LiH₄⁶⁺ as a centred tetrahedron: a lower bound from the local energy, built term by term

An electron moves around these fixed nuclei, with positions (x, y, z) in bohr:
  1: charge 3 at (0, 0, 0)
  2: charge 1 at (0.408, 0, 0.289)
  3: charge 1 at (0, 0.408, −0.289)
  4: charge 1 at (0, −0.408, −0.289)
  5: charge 1 at (−0.408, 0, 0.289)
E is the ground-state energy. In atomic units, without the constant repulsion between the nuclei, H = −∇²/2 + V, where V is the sum over the nuclei of −(charge)/(distance from the nucleus). Write Δ for ∇².
A variational calculation with many Gaussians gives E ≈ −11.830 (computed). The task is to prove a lower bound without a basis set.

Terms that are alike share a coefficient, and are written as sums:
  Σ is over all the nuclei
  Σ_A is over nucleus 1
  Σ_B is over nuclei 2, 3, 4 and 5
  Σ_K is over the pairs (1, 2), (1, 3), (1, 4) and (1, 5), 0.50 apart
Inside a sum, a is the electron's distance from the first nucleus and b from the second. So |∇a| = 1 and Δa = 2/a, and c = ∇a·∇b is the cosine of the angle between the directions to the two nuclei. Also r² = x² + y² + z².

The local energy of φ = exp(−S) is
  W = Hφ/φ = V + ΔS/2 − |∇S|²/2.
For any state ψ, integration by parts gives ⟨ψ|H − W|ψ⟩ = ∫|∇ψ − ψ∇φ/φ|²/2 ≥ 0, so E ≥ inf W (Barta's inequality). Here S must be finite inside the region. It may have cusps, but no kink across a surface, which would add a delta function to W. W is concave in the coefficients of S, so optimizing them is a convex problem with one constraint for each configuration, and only a few constraints are active. Adding a multiple of f to S changes W at the rate Δf/2 − ∇S·∇f. It can raise the best bound by at most its coefficient times the sum of these rates, weighted by the active constraints' Lagrange multipliers. Limits are for ε → 0⁺. Where W diverges, the constraint is that its leading coefficient is not negative, and the rates are those of that coefficient. The rates use the printed coefficients. Multipliers and optimized values are only computed. The multipliers add up to 1, apart from those where W diverges, and negligible ones are left out. “Proved” means that W ≥ the bound was verified for all configurations by interval arithmetic on boxes, with 1/r as a coordinate far away, and with each pole bounded through its coefficient. Proved bounds are rounded down, and the gaps and their percentages come from the bounds and E as printed.

Start with S = α Σ_A(a) + β Σ_B(a), a product of orbitals on all the nuclei. W's poles at the nuclei must not be negative, so α ≥ 3 and β ≥ 1. But far away all the ∇a are parallel, so |∇S|² tends to at least 49, and the best bound is only −49/2. S needs each cusp only near its own nucleus.

Each new term comes from a scan of simple ones, with additive constants sized from the variational calculation. Every candidate in turn is added, with all the coefficients roughly optimized, and one is picked by how close its bound comes to the computed E, with a penalty for a long formula. The other candidates shown are sampled afterwards, favouring those that gain, but leaving out any that beat it or nearly tie. Pairs of the candidates shown are tried too, though some may be skipped. A pair is kept only if it looks clearly better than those tried that include the term picked and have no tiny coefficient. The search also tries dropping a term that it added earlier. These tries are reported only when they are adopted.

Round 1. About 110 candidates are tried for a term γf, including these:
  f = Σ_K((a − b)²/(a + b)²), Δf = Σ_K(4(a − b)/(a(a + b)²) − 4(a − b)/(b(a + b)²) + 4(1 − c)/(a + b)² − 4(a − b)²/(a(a + b)³) − 4(a − b)²/(b(a + b)³) + 12(1 + c)(a − b)²/(a + b)⁴).
  f = ln(10 Σ_A(exp(−2.5a)) + Σ_B(exp(−2.5a))).
  f = ln(Σ(exp(−3a))), for which, with m for the sum, ∇m = Σ((−3 exp(−3a))∇a), Δm = Σ((9 − 6/a) exp(−3a)) and Δf = Δm/m − |∇m|²/m².
  f = Σ_K(a/(0.3 + b)), Δf = Σ_K(2/(a(0.3 + b)) − 2a/(b(0.3 + b)²) − 2c/(0.3 + b)² + 2a/(0.3 + b)³).
  f = ln(5 Σ_A(exp(−1.5a)) + Σ_B(exp(−1.5a))).
  f = Σ_K(ln(a² + b²)), Δf = Σ_K(12/(a² + b²) − 4a²/(a² + b²)² − 4b²/(a² + b²)² − 8abc/(a² + b²)²).
With all the coefficients optimized again:
  f | best γ | bound
  Σ_K((a − b)²/(a + b)²) | −0.096 | −14.11
  ln(10 Σ_A(exp(−2.5a)) + Σ_B(exp(−2.5a))) | −1.3 | −11.97
  ln(Σ(exp(−3a))) | −0.41 | −12.18
  Σ_K(a/(0.3 + b)) | −0.35 | −12.98
  ln(5 Σ_A(exp(−1.5a)) + Σ_B(exp(−1.5a))) | −2.9 | −12.11
  Σ_K(ln(a² + b²)) | no gain (meaning under about 1% of what is left to gain)
Keep ln(10 Σ_A(exp(−2.5a)) + Σ_B(exp(−2.5a))), so that S = α Σ_A(a) + β Σ_B(a) + γ ln(10 Σ_A(exp(−2.5a)) + Σ_B(exp(−2.5a))).
With γ = −1.333, β = 0.24 and α = 0.011, E ≥ −11.971 is proved, which leaves a gap of 0.14 to the computed E.
At the optimum, the active constraints are:
  (1) (0.28, 0, −0.2), 0.34 from nucleus 1: multiplier 0.93
  (2) (0.48, 0, 0.34), 0.088 from nucleus 2: multiplier 0.07
  (3) (ε, 0, 0), on nucleus 1: εW → α − 2.24γ − 3 (to three digits), multiplier 0.68

Round 2. About 80 candidates are tried for a term δf, including these:
  f = Σ_K(ln(0.1 + ab)), Δf = Σ_K(2a/(b(0.1 + ab)) + 2b/(a(0.1 + ab)) + 2c/(0.1 + ab) − a²/(0.1 + ab)² − b²/(0.1 + ab)² − 2abc/(0.1 + ab)²).
  f = Σ_B(a²/(1 + a)), Δf = Σ_B(6/(1 + a) − 6a/(1 + a)² + 2a²/(1 + a)³).
  f = Σ_K(ln(0.05 + ab)), Δf = Σ_K(2a/(b(0.05 + ab)) + 2b/(a(0.05 + ab)) + 2c/(0.05 + ab) − a²/(0.05 + ab)² − b²/(0.05 + ab)² − 2abc/(0.05 + ab)²).
  f = Σ_K(a/(1 + b)), Δf = Σ_K(2/(a(1 + b)) − 2a/(b(1 + b)²) − 2c/(1 + b)² + 2a/(1 + b)³).
  f = 1/Σ(a), for which, with m for the sum, ∇m = Σ((1)∇a), Δm = Σ(2/a) and Δf = 2|∇m|²/m³ − Δm/m².
With all the coefficients optimized again:
  f | rates at (1), (2), (3) | weighted sum | best δ | bound
  Σ_K(ln(0.1 + ab)) | −12, 2.1, 20 | 2.6 | 0.0071 | −11.955
  Σ_B(a²/(1 + a)) | 0.69, −2.8, 0 | 0.45 | 0.24 | −11.908
  Σ_K(ln(0.05 + ab)) | −17, 3.6, 40 | 12 | 0.0027 | −11.952
  Σ_K(a/(1 + b)) | −2.0, −9.4, 2.7 | −0.68 | −0.21 | −11.872
  1/Σ(a) | 0.56, 0.77, −0.25 | 0.40 | 0.35 | −11.855
Keep 1/Σ(a), so that S = α Σ_A(a) + β Σ_B(a) + γ ln(10 Σ_A(exp(−2.5a)) + Σ_B(exp(−2.5a))) + δ/Σ(a).
With δ = 0.35, γ = −1.39, β = 0.273 and α = −0.026, E ≥ −11.856 is proved, which leaves a gap of 0.026.
At the optimum, the active constraints are:
  (1) (0.172, 0.001, −0.124), 0.21 from nucleus 1: multiplier 0.42
  (2) (0.6, 0, 0.42), 0.23 from nucleus 2: multiplier 0.29
  (3) (0, 0, −0.25), 0.25 from nucleus 1: multiplier 0.29

Round 3. About 60 candidates are tried for a term ηf, including these:
  f = Σ_B(ln(0.1 + a)), Δf = Σ_B(2/(a(0.1 + a)) − 1/(0.1 + a)²).
  f = Σ_A(1/(0.5 + a²)), Δf = Σ_A(8a²/(0.5 + a²)³ − 6/(0.5 + a²)²).
  f = Σ_K(a/(0.3 + b)).
  f = ln(Σ(1/(0.2 + a)⁴)), for which, with m for the sum, ∇m = Σ((−4/(0.2 + a)⁵)∇a), Δm = Σ(20/(0.2 + a)⁶ − 8/(a(0.2 + a)⁵)) and Δf = Δm/m − |∇m|²/m².
  f = Σ_K((a − b)³), Δf = Σ_K(−6a²/b + 30a + 6b²/a − 30b − 12ac + 12bc).
  f = Σ_K(ab/(a + b)), Δf = Σ_K(2a/(b(a + b)) + 2b/(a(a + b)) + 2c/(a + b) − 2a(2 + c)/(a + b)² − 2b(2 + c)/(a + b)² + 4ab(1 + c)/(a + b)³).
  f = ln(Σ(1/(0.3 + a²))), for which, with m for the sum, ∇m = Σ((−2a/(0.3 + a²)²)∇a), Δm = Σ(8a²/(0.3 + a²)³ − 6/(0.3 + a²)²) and Δf = Δm/m − |∇m|²/m².
With all the coefficients optimized again:
  f | rates at (1), (2), (3) | weighted sum | best η | bound
  Σ_B(ln(0.1 + a)) | 1.8, −13, 2.5 | −2.3 | −0.0037 | −11.8490
  Σ_A(1/(0.5 + a²)) | −4.4, 5.0, −3.0 | −1.3 | −0.0038 | −11.8517
  Σ_K(a/(0.3 + b)) | 5.8, −7.9, 2.3 | 0.81 | 0.012 | −11.8471
  ln(Σ(1/(0.2 + a)⁴)) | 10, 12, 15 | 12 | 0.00062 | −11.8504
  Σ_K((a − b)³) | −2.0, −2.9, −1.4 | −2.1 | −0.0019 | −11.8521
  Σ_K(ab/(a + b)) | 0.76, −5.1, −0.32 | −1.3 | −0.0034 | −11.8517
  ln(Σ(1/(0.3 + a²))) | −1.6, 2.0, −1.5 | −0.53 | −0.016 | −11.8477
Keep Σ_K(a/(0.3 + b)), so that S = α Σ_A(a) + β Σ_B(a) + γ ln(10 Σ_A(exp(−2.5a)) + Σ_B(exp(−2.5a))) + δ/Σ(a) + η Σ_K(a/(0.3 + b)).
With η = 0.012, δ = 0.43, γ = −1.413, β = 0.286 and α = −0.115, E ≥ −11.8476 is proved, which leaves a gap of 0.018.
At the optimum, the active constraints are:
  (1) (0.25, 0.35, −0.43), 0.29 from nucleus 3: multiplier 0.46
  (2) (0, 0.15, 0.11), 0.19 from nucleus 1: multiplier 0.45
  (3) (0.21, 0.07, 0.21), 0.22 from nucleus 2: multiplier 0.09
  (4) (ε, 0.408, −0.289), on nucleus 3: εW → β − 0.588γ − 0.115δ − 5.56η − 1 (to three digits), multiplier 0.12

Round 4. About 50 candidates are tried for a term ζf, including these:
  f = Σ_K(1/(a² + b²)), Δf = Σ_K(−12/(a² + b²)² + 8a²/(a² + b²)³ + 8b²/(a² + b²)³ + 16abc/(a² + b²)³).
  f = ln(Σ(exp(−4a))), for which, with m for the sum, ∇m = Σ((−4 exp(−4a))∇a), Δm = Σ((16 − 8/a) exp(−4a)) and Δf = Δm/m − |∇m|²/m².
  f = Σ_K((a − b)⁴), Δf = Σ_K(8(a − b)³/a − 8(a − b)³/b + 24(1 − c)(a − b)²).
  f = Σ_A(ln(0.1 + a)), Δf = Σ_A(2/(a(0.1 + a)) − 1/(0.1 + a)²).
  f = Σ_K((a − b)²/(a + b)²).
  f = Σ_B(1/(0.1 + a²)), Δf = Σ_B(8a²/(0.1 + a²)³ − 6/(0.1 + a²)²).
With all the coefficients optimized again:
  f | rates at (1), (2), (3), (4) | weighted sum | best ζ | bound
  Σ_K(1/(a² + b²)) | 56, −4.2, −150, 0 | 10 | 0.000038 | −11.8469
  ln(Σ(exp(−4a))) | 3.4, −1.9, −4.3, −3.2 | −0.062 | no gain
  Σ_K((a − b)⁴) | 0.30, 0.81, 0.86, −0.50 | 0.52 | 0.0047 | −11.8448
  Σ_A(ln(0.1 + a)) | −4.2, 1.5, −2.3, 0 | −1.5 | −0.0013 | −11.8455
  Σ_K((a − b)²/(a + b)²) | 2.2, 13, 13, −8.0 | 7.1 | 0.00035 | −11.8451
  Σ_B(1/(0.1 + a²)) | 35, 11, −86, 0 | 13 | 0.00035 | −11.8439
Keep Σ_B(1/(0.1 + a²)), so that S = α Σ_A(a) + β Σ_B(a) + γ ln(10 Σ_A(exp(−2.5a)) + Σ_B(exp(−2.5a))) + δ/Σ(a) + η Σ_K(a/(0.3 + b)) + ζ Σ_B(1/(0.1 + a²)).
With ζ = 0.00035, η = 0.016, δ = 0.42, γ = −1.44, β = 0.2932 and α = −0.2048, E ≥ −11.8444 is proved, which leaves a gap of 0.014.

So far, S = −0.2048 Σ_A(a) + 0.2932 Σ_B(a) − 1.44 ln(10 Σ_A(exp(−2.5a)) + Σ_B(exp(−2.5a))) + 0.42/Σ(a) + 0.016 Σ_K(a/(0.3 + b)) + 0.00035 Σ_B(1/(0.1 + a²))
gives E ≥ −11.8444. The gap is 0.12% of the binding energy, −E.

The search went further. Those steps are left out, as each gained little or was not proved, but they did lead to a better bound. The best one proved is E ≥ −11.8422, which leaves a gap of 0.012, and comes from
  S = −0.1606 Σ_A(a) + 0.2927 Σ_B(a) − 1.42 ln(10 Σ_A(exp(−2.5a)) + Σ_B(exp(−2.5a))) + 0.414/Σ(a) + 0.015 Σ_K(a/(0.3 + b)) + 0.00038 Σ_B(1/(0.1 + a²)) − 0.0009 ln(0.7 Σ_A(exp(−6a)) + Σ_B(exp(−6a))).